A two-electron CdSe quantum dot in a magnetic field

Two electrons move in a continuous plane with ħω₀ = 3 meV of parabolic confinement and a perpendicular field of 0.9 T. CdSe is modelled by one band with m* = 0.13, dielectric constant 9.5 and |g*| = 0.7, taking 1 hartree = 27211.4 meV and μ_B = 0.057884 meV/T as exact. Is the ground state a singlet or a triplet?

Bounds on ε, on energies and on the fields at which levels change order are rounded outwards (lower ones down, upper ones up). Percentages come from the printed bounds.

In meV, ½ħω_c = 0.057884 × 0.9/0.13 = 0.400735, ħω = √(3² + 0.400735²) = 3.02665, and the effective hartree is 27211.4 × 0.13/9.5² = 39.1965. So the relative motion is p² + r²/4 + λ/r with λ = √(39.1965/3.02665) = 3.59867. If λ/r raises its lowest level of angular momentum m by ε, the energy is 3.02665(2 + m + ε) − 0.400735m, less 0.7 × 0.057884 × 0.9 = 0.036467 for the triplets of odd m. Only m ≥ 0 can win.

In the free state, Bazley gives ε ≥ min(λ/⟨r⟩, 2), and first order ε ≤ λ⟨r⟩/(2m + 1). The tangent 1/r ≥ 3/2a − r²/2a³ leaves an oscillator.
m | ⟨r⟩ | Bazley | a | tangent | first order
0 | √(π/2) | 2.000 | 2.1 | 2.5705 + 1(√0.2228 − 1), so 2.042 | 4.511
1 | (3/2)√(π/2) | 1.914 | 2.4 | 2.2492 + 2(√0.4794 − 1), so 1.633 | 2.256
2 | (15/8)√(π/2) | 1.531 | 2.7 | 1.9993 + 3(√0.6343 − 1), so 1.388 | 1.692

Now let f be that state times n powers of r. Rayleigh–Ritz gives upper bounds, and the inner projection λ/r ≥ λ|g⟩⟨g|r|g⟩⁻¹⟨g|, on the functions g = (free Hamiltonian − energy)f, gives lower ones.
m | at λ = 0 | simple bounds | n = 8
0 | 6.053 | [12.233, 19.707] | [14.04800, 14.04801]
1 | 8.643 | [14.435, 15.471] | [14.49366, 14.49367]
2 | 11.305 | [15.938, 16.427] | [16.04514, 16.04515]
The tangent at a = 3 puts m = 3 above 17.602 even with the Zeeman term, and rises by about 2.2 for each further m. So the ground state is the m = 0 singlet, with the m = 1 triplet 0.44565 to 0.44567 meV higher. Of the listed m, the simple bounds would leave m = 0 and 1 open.

The first five m have these energies at other fields, where a higher m may lie lower.
B (T) | ħω | λ | m = 0 | m = 1 | m = 2 | m = 3 | m = 4
0 | √(9 + 0²) = 3.000 | 3.615 | [13.949, 13.950] | [14.821, 14.822] | [16.717, 16.718] | [19.048, 19.049] | [21.595, 21.596]
0.225 | √(9 + 0.10018²) = 3.0017 | 3.614 | [13.955, 13.956] | [14.719, 14.720] | [16.525, 16.526] | [18.748, 18.749] | [21.205, 21.206]
0.45 | √(9 + 0.20037²) = 3.0067 | 3.611 | [13.974, 13.975] | [14.630, 14.631] | [16.349, 16.350] | [18.467, 18.468] | [20.837, 20.838]
1.35 | √(9 + 0.6011²) = 3.060 | 3.579 | [14.169, 14.170] | [14.409, 14.410] | [15.803, 15.804] | [17.530, 17.531] | [19.585, 19.586]
1.8 | √(9 + 0.8015²) = 3.105 | 3.553 | [14.338, 14.339] | [14.377, 14.378] | [15.623, 15.624] | [17.171, 17.172] | [19.084, 19.085]
2.7 | √(9 + 1.2022²) = 3.2319 | 3.483 | [14.803, 14.804] | [14.454, 14.455] | [15.432, 15.433] | [16.652, 16.653] | [18.318, 18.319]

These selected pairs of levels provably change order:
m | n | between (T) | width/upper end | time
0 and 1 | 2 | 1.15 and 5.88 | 80% | 0.36 s
0 and 1 | 3 | 1.882 and 1.898 | 0.84% | 0.23 s
0 and 1 | 4 | 1.88886 and 1.88892 | 0.0032% | 0.22 s
0 and 1 | 6 | 1.88888 and 1.88889 | 0.00053% | 0.21 s
1 and 3 | 8 | 7.49972 and 7.49973 | 0.00013% | 0.26 s
1 and 2 | 8 | 7.54335 and 7.54336 | 0.00013% | 0.28 s